Ground state of 22 particles with the Coulomb repulsion 1/r on a ring torus

22 identical classical particles lie on the torus (ρ − 1.25)² + z² = 1 (ρ is the distance from the z axis). Each of the 231 pairs adds v = 1/r, with r the straight-line distance. Enclose the lowest energy E₀ over all configurations.

Bounds are rounded outwards (lower ones down, upper ones up). Gaps come from the printed bounds.

The tangent in r² at r = 3.26 gives v ≥ 0.46012 − 0.014432r² (rounded outwards). All points lie in a ball of squared radius 5.0625, so Σ_pairs r² ≤ 2450.25, and E₀ ≥ 70.9. A regular 22-gon at ρ = 2.25 has the distances 0.64, 1.268, 1.869, 2.433, 2.947, 3.401, 3.786, 4.093, 4.318, 4.454, 4.5. Unrounded, they give v = 1.561, 0.7888, 0.5349, 0.4110, 0.3393, 0.2940, 0.2642, 0.2443, 0.2316, 0.2245, 0.2222, so E₀ ≤ 110.2.

The best of 600 numerical descents (point group Cs), with its particles grouped by place on the meridian, and with distances and energies from the unrounded positions:
particles | ρ | z | azimuths φ (°) | nearest r | Σv within
6 | 1.66 to 1.89 | 0.77 to 0.91 | 33 105 164 213 263 322 | 1.27 to 1.28 | 6.3907
9 | 2.18 to 2.25 | −0.25 to 0.37 | 0 33 66 97 133 194 233 293 329 | 1.26 to 1.3 | 13.6682
2 | 2.057 | −0.591 | 164 262 | 1.259 | 0.3221
5 | 1.62 to 1.75 | −0.93 to −0.87 | 2 64 124 213 302 | 1.27 to 1.31 | 4.1775
Pairs between rows add 23.4354 (1 with 2), 4.8626 (1 with 3), 10.9630 (1 with 4), 7.2092 (2 with 3), 19.6302 (2 with 4), 4.4923 (3 with 4). The total, verified and rounded up, gives E₀ ≤ 95.152.

Let K(x, x′) = Σ_m K_m(s, s′) cos m(φ − φ′), s being the place on the meridian. If each K_m is a positive semidefinite form in a few functions of s, then Σ_ij K, with i = j included, is a sum of squares. Subtracting it and sharing the one-body terms among the pairs gives E₀ ≥ 231 min [v − 2K(x, x′) + W(x) + W(x′)] with W = −K(x, x)/21. With functions adapted to the trial configuration above, a semidefinite program picks K at sampled positions, and the minimum is then bounded rigorously on small cells that cover all positions. Its dual, the relaxed optimum, is a pair distribution that no configuration need have. The table gives its (uncertified) particle count and mean z in zones cut midway between the rows above. Gaps are relative to 22a|v′(a)| = 17.3, with a = 1.27 the median nearest distance.
functions for m = 0, 1, … | relaxed optimum | lower bound | gap | seconds
4 2 2 1 | 2.32 at 0.83, 15.44 at 0.07, 2.48 at −0.62, 1.76 at −0.83 | 88.11 | 41% | 6.3
6 3 3 2 1 1 | 9.59 at 0.69, 1.7 at 0.39, 8.35 at −0.63, 2.36 at −0.84 | 92.76 | 14% | 6.4
8 5 5 4 3 2 2 1 | 6.31 at 0.83, 8.43 at 0.06, 1.06 at −0.53, 6.2 at −0.83 | 94.852 | 1.7% | 7.7
12 9 7 6 5 5 4 3 3 2 1 | 6.16 at 0.87, 9.57 at 0.01, 0.15 at −0.53, 6.12 at −0.87 | 95.079 | 0.42% | 14
13 12 11 10 8 8 7 6 5 4 4 3 2 1 1 | 5.72 at 0.88, 10.48 at ≈0, 0.14 at −0.55, 5.66 at −0.89 | 95.091 | 0.35% | 28

Of the best kernel's gap of 0.061 (with shares from unrounded values), 17% is the trial's Σ_ij K, led by m = 2 (6%). Passing from sampled positions to whole cells loses 46%, and the rest is pairs above the minimum.

In all, 95.091 ≤ E₀ ≤ 95.152, a gap of 0.35% against the tangent's 140%.